Li₃He¹⁰⁺ as an irregular cluster: a lower bound from the local energy, built term by term

An electron moves around these fixed nuclei, with positions (x, y, z) in bohr:
  1: charge 2 at (0, 0.5, 0.2)
  2: charge 3 at (0.1, −0.9, 0)
  3: charge 3 at (−1.2, 0.3, −0.1)
  4: charge 3 at (1, 0.5, −0.1)
E is the ground-state energy. In atomic units, without the constant repulsion between the nuclei, H = −∇²/2 + V, where V is the sum over the nuclei of −(charge)/(distance from the nucleus). Write Δ for ∇².
A variational calculation with many Gaussians gives E ≈ −10.271 (computed). The task is to prove a lower bound without a basis set.

Terms that are alike share a coefficient, and are written as sums:
  Σ is over all the nuclei
  Σ_A is over nucleus 1
  Σ_B is over nucleus 2
  Σ_C is over nucleus 3
  Σ_D is over nucleus 4
  Σ_K is over the pair (1, 4), 1.0 apart
  Σ_L is over the pair (1, 3), 1.3 apart
  Σ_M is over the pair (1, 2), 1.4 apart
  Σ_T is over the triple (1, 2, 4)
  Σ_U is over the triple (1, 2, 3)
Inside a sum, a, b and d are the electron's distances from the first, second and third nucleus. So |∇a| = 1 and Δa = 2/a, and c = ∇a·∇b is the cosine of the angle between the directions to the two nuclei. Also r² = x² + y² + z².

The local energy of φ = exp(−S) is
  W = Hφ/φ = V + ΔS/2 − |∇S|²/2.
For any state ψ, integration by parts gives ⟨ψ|H − W|ψ⟩ = ∫|∇ψ − ψ∇φ/φ|²/2 ≥ 0, so E ≥ inf W (Barta's inequality). Here S must be finite inside the region. It may have cusps, but no kink across a surface, which would add a delta function to W. W is concave in the coefficients of S, so optimizing them is a convex problem with one constraint for each configuration, and only a few constraints are active. Adding a multiple of f to S changes W at the rate Δf/2 − ∇S·∇f. It can raise the best bound by at most its coefficient times the sum of these rates, weighted by the active constraints' Lagrange multipliers. Limits are for ε → 0⁺. Where W diverges, the constraint is that its leading coefficient is not negative, and the rates are those of that coefficient. The rates use the printed coefficients. Multipliers and optimized values are only computed. The multipliers add up to 1, apart from those where W diverges, and negligible ones are left out. “Proved” means that W ≥ the bound was verified for all configurations by interval arithmetic on boxes, with 1/r as a coordinate far away, and with each pole bounded through its coefficient. Proved bounds are rounded down, and the gaps and their percentages come from the bounds and E as printed.

Start with S = α Σ_A(a) + β Σ_B(a) + γ Σ_C(a) + δ Σ_D(a), a product of orbitals on all the nuclei. W's poles at the nuclei must not be negative, so α ≥ 2, β ≥ 3, γ ≥ 3 and δ ≥ 3. But far away all the ∇a are parallel, so |∇S|² tends to at least 121, and the best bound is only −121/2. S needs each cusp only near its own nucleus.

Each new term comes from a scan of simple ones, with additive constants sized from the variational calculation. Every candidate in turn is added, with all the coefficients roughly optimized, and one is picked by how close its bound comes to the computed E, with a penalty for a long formula. The other candidates shown are sampled afterwards, favouring those that gain, but leaving out any that beat it or nearly tie. Pairs of the candidates shown are tried too, though some may be skipped. A pair is kept only if it looks clearly better than those tried that include the term picked and have no tiny coefficient. The search also tries dropping a term that it added earlier, or changing any additive constant in it. These tries are reported only when they are adopted.

Round 1. About 410 candidates are tried for a term ηf, including these:
  f = Σ_M(1/(a + b)), Δf = Σ_M(−2/(a(a + b)²) − 2/(b(a + b)²) + 4(1 + c)/(a + b)³).
  f = Σ_M(ab/(a + b)), Δf = Σ_M(2a/(b(a + b)) + 2b/(a(a + b)) + 2c/(a + b) − 2a(2 + c)/(a + b)² − 2b(2 + c)/(a + b)² + 4ab(1 + c)/(a + b)³).
  f = ln(Σ(exp(−1.5a))), for which, with m for the sum, ∇m = Σ((−1.5 exp(−1.5a))∇a), Δm = Σ((2.25 − 3/a) exp(−1.5a)) and Δf = Δm/m − |∇m|²/m².
  f = (x³ − 3xy²)/(0.3 + r²)³, Δf = −54x³/(0.3 + r²)⁴ + 162xy²/(0.3 + r²)⁴ + 48r²x³/(0.3 + r²)⁵ − 144r²xy²/(0.3 + r²)⁵.
  f = x²y²/(0.1 + r²)², Δf = 2x²/(0.1 + r²)² + 2y²/(0.1 + r²)² − 44x²y²/(0.1 + r²)³ + 24r²x²y²/(0.1 + r²)⁴.
With all the coefficients optimized again:
  f | best η | bound
  Σ_M(1/(a + b)) | −7.0 | −46.3
  Σ_M(ab/(a + b)) | 6.2 | −16.7
  ln(Σ(exp(−1.5a))) | −2.8 | −10.8
  (x³ − 3xy²)/(0.3 + r²)³ | no gain (meaning under about 1% of what is left to gain)
  x²y²/(0.1 + r²)² | no gain
Keep ln(Σ(exp(−1.5a))), so that S = α Σ_A(a) + β Σ_B(a) + γ Σ_C(a) + δ Σ_D(a) + η ln(Σ(exp(−1.5a))).
With η = −2.7, δ = 0.12, γ = −0.02, β = −0.05 and α = −0.3, E ≥ −10.87 is proved, which leaves a gap of 0.60 to the computed E.

Round 2. About 400 candidates are tried for a term ζf, including these:
  f = (x³ − 3xy²)/(0.3 + r²)², Δf = −36x³/(0.3 + r²)³ + 108xy²/(0.3 + r²)³ + 24r²x³/(0.3 + r²)⁴ − 72r²xy²/(0.3 + r²)⁴.
  f = Σ_L((a − b)⁴), Δf = Σ_L(8(a − b)³/a − 8(a − b)³/b + 24(1 − c)(a − b)²).
  f = ln(30 Σ_A(exp(−4a)) + Σ_B(exp(−4a)) + Σ_C(exp(−4a)) + Σ_D(exp(−4a))).
  f = ln(Σ(1/(1 + a))), for which, with m for the sum, ∇m = Σ((−1/(1 + a)²)∇a), Δm = Σ(2/(1 + a)³ − 2/(a(1 + a)²)) and Δf = Δm/m − |∇m|²/m².
  f = Σ_B(ln(0.3 + a²)), Δf = Σ_B(6/(0.3 + a²) − 4a²/(0.3 + a²)²).
  f = xy/(1 + r²), Δf = 8r²xy/(1 + r²)³ − 14xy/(1 + r²)².
  f = ln(Σ(exp(−2.5a))), for which, with m for the sum, ∇m = Σ((−2.5 exp(−2.5a))∇a), Δm = Σ((6.25 − 5/a) exp(−2.5a)) and Δf = Δm/m − |∇m|²/m².
With all the coefficients optimized again:
  f | best ζ | bound
  (x³ − 3xy²)/(0.3 + r²)² | no gain
  Σ_L((a − b)⁴) | no gain
  ln(30 Σ_A(exp(−4a)) + Σ_B(exp(−4a)) + Σ_C(exp(−4a)) + Σ_D(exp(−4a))) | 0.069 | −10.73
  ln(Σ(1/(1 + a))) | 1.3 | −10.69
  Σ_B(ln(0.3 + a²)) | 0.080 | −10.83
  xy/(1 + r²) | −0.20 | −10.78
  ln(Σ(exp(−2.5a))) | −0.42 | −10.75
Keep ln(Σ(1/(1 + a))), so that S = α Σ_A(a) + β Σ_B(a) + γ Σ_C(a) + δ Σ_D(a) + η ln(Σ(exp(−1.5a))) + ζ ln(Σ(1/(1 + a))).
With ζ = 1.3, η = −3.05, δ = 0.19, γ = 0.04, β = 0.007 and α = −0.32, E ≥ −10.72 is proved, which leaves a gap of 0.45.
At the optimum, the active constraints are:
  (1) (−0.04, −0.85, 0.3), 0.33 from nucleus 2: multiplier 0.23
  (2) (0, 0.3, 0.9), 0.73 from nucleus 1: multiplier 0.23
  (3) (0.99, 0.47, 0.25), 0.35 from nucleus 4: multiplier 0.2
  (4) (0.88, 0.52, 0), 0.16 from nucleus 4: multiplier 0.17
  (5) (0.81, 0.56, −0.53), 0.47 from nucleus 4: multiplier 0.17
  (6) (0.1 + ε, −0.9, 0), on nucleus 2: εW → β − 1.18η − 0.465ζ − 3 (to three digits), multiplier 0.23

Round 3. About 390 candidates are tried for a term κf, including these:
  f = Σ_T(abd/(a + b + d)³).
  f = ln(Σ_A(exp(−2.5a)) + Σ_B(exp(−2.5a)) + Σ_C(exp(−2.5a)) + 2 Σ_D(exp(−2.5a))).
  f = Σ_D(√(1 + a²)), Δf = Σ_D(3/√(1 + a²) − a²/((1 + a²)√(1 + a²))).
  f = ln(Σ(exp(−2.5a))).
  f = ln(1 + r²), Δf = 6/(1 + r²) − 4r²/(1 + r²)².
With all the coefficients optimized again:
  f | rates at (1), (2), (3), (4), (5), (6) | weighted sum | best κ | bound
  Σ_T(abd/(a + b + d)³) | −0.028, −0.038, −0.043, 0.18, −0.052, 0.081 | 0.017 | 0.69 | −10.68
  ln(Σ_A(exp(−2.5a)) + Σ_B(exp(−2.5a)) + Σ_C(exp(−2.5a)) + 2 Σ_D(exp(−2.5a))) | 0.49, 4.7, 0.43, −9.2, 2.5, −2.3 | −0.39 | −0.28 | −10.64
  Σ_D(√(1 + a²)) | −0.87, −1.2, 0.45, 1.1, 0.038, 0 | −0.19 | no gain
  ln(Σ(exp(−2.5a))) | 0.35, 4.6, 0.85, −8.3, 2.8, −2.4 | −0.18 | −0.20 | −10.66
  ln(1 + r²) | −0.18, −1.8, −0.55, 1.8, −0.73, 0 | −0.38 | −0.095 | −10.67
Keep ln(Σ_A(exp(−2.5a)) + Σ_B(exp(−2.5a)) + Σ_C(exp(−2.5a)) + 2 Σ_D(exp(−2.5a))), so that S = α Σ_A(a) + β Σ_B(a) + γ Σ_C(a) + δ Σ_D(a) + η ln(Σ(exp(−1.5a))) + ζ ln(Σ(1/(1 + a))) + κ ln(Σ_A(exp(−2.5a)) + Σ_B(exp(−2.5a)) + Σ_C(exp(−2.5a)) + 2 Σ_D(exp(−2.5a))).
With κ = −0.3, ζ = 1, η = −2.26, δ = 0.2, γ = 0.09, β = 0.1 and α = −0.2, E ≥ −10.66 is proved, which leaves a gap of 0.39.
At the optimum, the active constraints are:
  (1) (0.94, 0.7, 0.09), 0.28 from nucleus 4: multiplier 0.39
  (2) (0.04, 0.16, −0.29), 0.60 from nucleus 1: multiplier 0.38
  (3) (0.1, 0.2, 0.8), 0.68 from nucleus 1: multiplier 0.23
  (4) (0.1 + ε, −0.9, 0), on nucleus 2: εW → β − 1.18η − 0.465ζ − 2.33κ − 3 (to three digits), multiplier 0.45

Round 4. About 390 candidates are tried for a term νf, including these:
  f = z/(0.3 + r²)², Δf = 24r²z/(0.3 + r²)⁴ − 20z/(0.3 + r²)³.
  f = x²y²/(1 + r²)³, Δf = 2x²/(1 + r²)³ + 2y²/(1 + r²)³ − 66x²y²/(1 + r²)⁴ + 48r²x²y²/(1 + r²)⁵.
  f = Σ_A(1/(0.3 + a²)), Δf = Σ_A(8a²/(0.3 + a²)³ − 6/(0.3 + a²)²).
  f = ln(Σ(exp(−3a))), for which, with m for the sum, ∇m = Σ((−3 exp(−3a))∇a), Δm = Σ((9 − 6/a) exp(−3a)) and Δf = Δm/m − |∇m|²/m².
  f = Σ_A(ln(0.5 + a)), Δf = Σ_A(2/(a(0.5 + a)) − 1/(0.5 + a)²).
  f = Σ_U(ln(a² + b² + d²)).
With all the coefficients optimized again:
  f | rates at (1), (2), (3), (4) | weighted sum | best ν | bound
  z/(0.3 + r²)² | −0.51, 31, 3.0, 0 | 12 | 0.0017 | −10.62
  x²y²/(1 + r²)³ | −0.22, 0.020, 0.010, 0 | −0.076 | −0.51 | −10.61
  Σ_A(1/(0.3 + a²)) | 0.63, 2.5, 5.4, 0 | 2.4 | 0.050 | −10.57
  ln(Σ(exp(−3a))) | −0.817, 1.76, 4.69, −2.92 | 0.11 | 0.091 | −10.63
  Σ_A(ln(0.5 + a)) | 0.14, −0.33, −1.4, 0 | −0.39 | −0.22 | −10.58
  Σ_U(ln(a² + b² + d²)) | −0.912, 1.74, −1.41, 0 | −0.019 | no gain
Keep Σ_A(1/(0.3 + a²)), so that S = α Σ_A(a) + β Σ_B(a) + γ Σ_C(a) + δ Σ_D(a) + η ln(Σ(exp(−1.5a))) + ζ ln(Σ(1/(1 + a))) + κ ln(Σ_A(exp(−2.5a)) + Σ_B(exp(−2.5a)) + Σ_C(exp(−2.5a)) + 2 Σ_D(exp(−2.5a))) + ν Σ_A(1/(0.3 + a²)).
With ν = 0.05, κ = −0.4, ζ = 0.9, η = −2, δ = 0.21, γ = 0.103, β = 0.127 and α = −0.13, E ≥ −10.59 is proved, which leaves a gap of 0.32.
At the optimum, the active constraints are:
  (1) (0.1, 0.18, −0.11), 0.46 from nucleus 1: multiplier 0.5
  (2) (−0.03, −1.03, 0.52), 0.55 from nucleus 2: multiplier 0.3
  (3) (1.02, 0.72, 0), 0.24 from nucleus 4: multiplier 0.2
  (4) (0.1 + ε, −0.9, 0), on nucleus 2: εW → β − 1.18η − 0.465ζ − 2.33κ − 3 (to three digits), multiplier 0.16
  (5) (1 + ε, 0.5, −0.1), on nucleus 4: εW → δ − 1.13η − 0.46ζ − 2.39κ − 3 (to three digits), multiplier 0.099
  (6) (ε − 1.2, 0.3, −0.1), on nucleus 3: εW → γ − 1.19η − 0.473ζ − 2.35κ − 3 (to three digits), multiplier 0.09

Round 5. About 380 candidates are tried for a term τf, including these:
  f = xy/√(0.3 + r²), Δf = 3r²xy/((0.3 + r²)²√(0.3 + r²)) − 7xy/((0.3 + r²)√(0.3 + r²)).
  f = x²/(1 + r²), Δf = 2/(1 + r²) − 14x²/(1 + r²)² + 8r²x²/(1 + r²)³.
  f = Σ_K(a/(2 + b)), Δf = Σ_K(2/(a(2 + b)) − 2a/(b(2 + b)²) − 2c/(2 + b)² + 2a/(2 + b)³).
  f = Σ_M(ln(0.3 + (a − b)²)), Δf = Σ_M(4(a − b)/(a(0.3 + (a − b)²)) − 4(a − b)/(b(0.3 + (a − b)²)) + 4(1 − c)/(0.3 + (a − b)²) + 8(a − b)²(c − 1)/(0.3 + (a − b)²)²).
  f = Σ_A(ln(1 + a²)), Δf = Σ_A(6/(1 + a²) − 4a²/(1 + a²)²).
With all the coefficients optimized again:
  f | rates at (1), (2), (3), (4), (5), (6) | weighted sum | best τ | bound
  xy/√(0.3 + r²) | −0.097, −0.58, −2.5, 0, 0, 0 | −0.72 | −0.064 | −10.541
  x²/(1 + r²) | 0.93, 0.41, −0.073, 0, 0, 0 | 0.57 | 0.12 | −10.534
  Σ_K(a/(2 + b)) | 0.33, −0.20, −0.27, 0, −0.26, 0 | 0.025 | no gain
  Σ_M(ln(0.3 + (a − b)²)) | 0.26, −0.46, −4.0, −1.2, 0, 0 | −1 | −0.0054 | −10.562
  Σ_A(ln(1 + a²)) | 1.32, −1.46, −0.358, 0, 0, 0 | 0.15 | 0.23 | −10.549
Keep x²/(1 + r²), so that S = α Σ_A(a) + β Σ_B(a) + γ Σ_C(a) + δ Σ_D(a) + η ln(Σ(exp(−1.5a))) + ζ ln(Σ(1/(1 + a))) + κ ln(Σ_A(exp(−2.5a)) + Σ_B(exp(−2.5a)) + Σ_C(exp(−2.5a)) + 2 Σ_D(exp(−2.5a))) + ν Σ_A(1/(0.3 + a²)) + τx²/(1 + r²).
With τ = 0.1, ν = 0.05, κ = −0.3, ζ = 1.2, η = −2.38, δ = 0.15, γ = 0.03, β = 0.1 and α = −0.16, E ≥ −10.55 is proved, which leaves a gap of 0.28.
At the optimum, the active constraints are:
  (1) (0.18, 0.24, −0.11), 0.44 from nucleus 1: multiplier 0.483
  (2) (1.13, 0.52, 0.29), 0.41 from nucleus 4: multiplier 0.44
  (3) (−0.2, −1, 0.5), 0.59 from nucleus 2: multiplier 0.07
  (4) (0.95, 0.62, 0.02), 0.18 from nucleus 4: multiplier 0.007
  (5) (ε − 1.2, 0.3, −0.1), on nucleus 3: εW → γ − 1.19η − 0.473ζ − 2.35κ − 3 (to three digits), multiplier 0.46
  (6) (1 + ε, 0.5, −0.1), on nucleus 4: εW → δ − 1.13η − 0.46ζ − 2.39κ − 3 (to three digits), multiplier 0.014

Round 6. About 380 candidates are tried for a term ξf, including these:
  f = ln(Σ(1/(0.1 + a²))), for which, with m for the sum, ∇m = Σ((−2a/(0.1 + a²)²)∇a), Δm = Σ(8a²/(0.1 + a²)³ − 6/(0.1 + a²)²) and Δf = Δm/m − |∇m|²/m².
  f = ln(Σ(1/(0.5 + a²))), for which, with m for the sum, ∇m = Σ((−2a/(0.5 + a²)²)∇a), Δm = Σ(8a²/(0.5 + a²)³ − 6/(0.5 + a²)²) and Δf = Δm/m − |∇m|²/m².
  f = Σ_M(b/(0.5 + a)), Δf = Σ_M(2/(b(0.5 + a)) − 2b/(a(0.5 + a)²) − 2c/(0.5 + a)² + 2b/(0.5 + a)³).
  f = xy/√(0.3 + r²).
  f = Σ_K(a/(a + b)), Δf = Σ_K(2/(a(a + b)) − 2(2 + c)/(a + b)² − 2a/(b(a + b)²) + 4a(1 + c)/(a + b)³).
With all the coefficients optimized again:
  f | rates at (1), (2), (3), (4), (5), (6) | weighted sum | best ξ | bound
  ln(Σ(1/(0.1 + a²))) | 0.096, 3.8, 4.8, −9.0, 0, 0 | 2.0 | 0.017 | −10.513
  ln(Σ(1/(0.5 + a²))) | −0.85, 0.97, 2.0, −2.1, 0, 0 | 0.14 | 0.061 | −10.529
  Σ_M(b/(0.5 + a)) | 1.8, 0.15, −0.58, −1.6, 0, 0 | 0.88 | 0.075 | −10.486
  xy/√(0.3 + r²) | −0.34, −0.81, −1.3, −1.9, 0, 0 | −0.62 | −0.059 | −10.506
  Σ_K(a/(a + b)) | 0.20, 0.46, 0.028, −1.6, 0, −0.96 | 0.28 | 0.043 | −10.528
Keep Σ_M(b/(0.5 + a)), so that S = α Σ_A(a) + β Σ_B(a) + γ Σ_C(a) + δ Σ_D(a) + η ln(Σ(exp(−1.5a))) + ζ ln(Σ(1/(1 + a))) + κ ln(Σ_A(exp(−2.5a)) + Σ_B(exp(−2.5a)) + Σ_C(exp(−2.5a)) + 2 Σ_D(exp(−2.5a))) + ν Σ_A(1/(0.3 + a²)) + τx²/(1 + r²) + ξ Σ_M(b/(0.5 + a)).
With ξ = 0.076, τ = 0.1, ν = 0.05, κ = −0.4, ζ = 0.9, η = −2.05, δ = 0.15, γ = 0.05, β = 0.03 and α = −0.055, E ≥ −10.5 is proved, which leaves a gap of 0.23.

In all, S = −0.055 Σ_A(a) + 0.03 Σ_B(a) + 0.05 Σ_C(a) + 0.15 Σ_D(a) − 2.05 ln(Σ(exp(−1.5a))) + 0.9 ln(Σ(1/(1 + a))) − 0.4 ln(Σ_A(exp(−2.5a)) + Σ_B(exp(−2.5a)) + Σ_C(exp(−2.5a)) + 2 Σ_D(exp(−2.5a))) + 0.05 Σ_A(1/(0.3 + a²)) + 0.1x²/(1 + r²) + 0.076 Σ_M(b/(0.5 + a))
gives E ≥ −10.5. The gap is 2.2% of the binding energy, −E.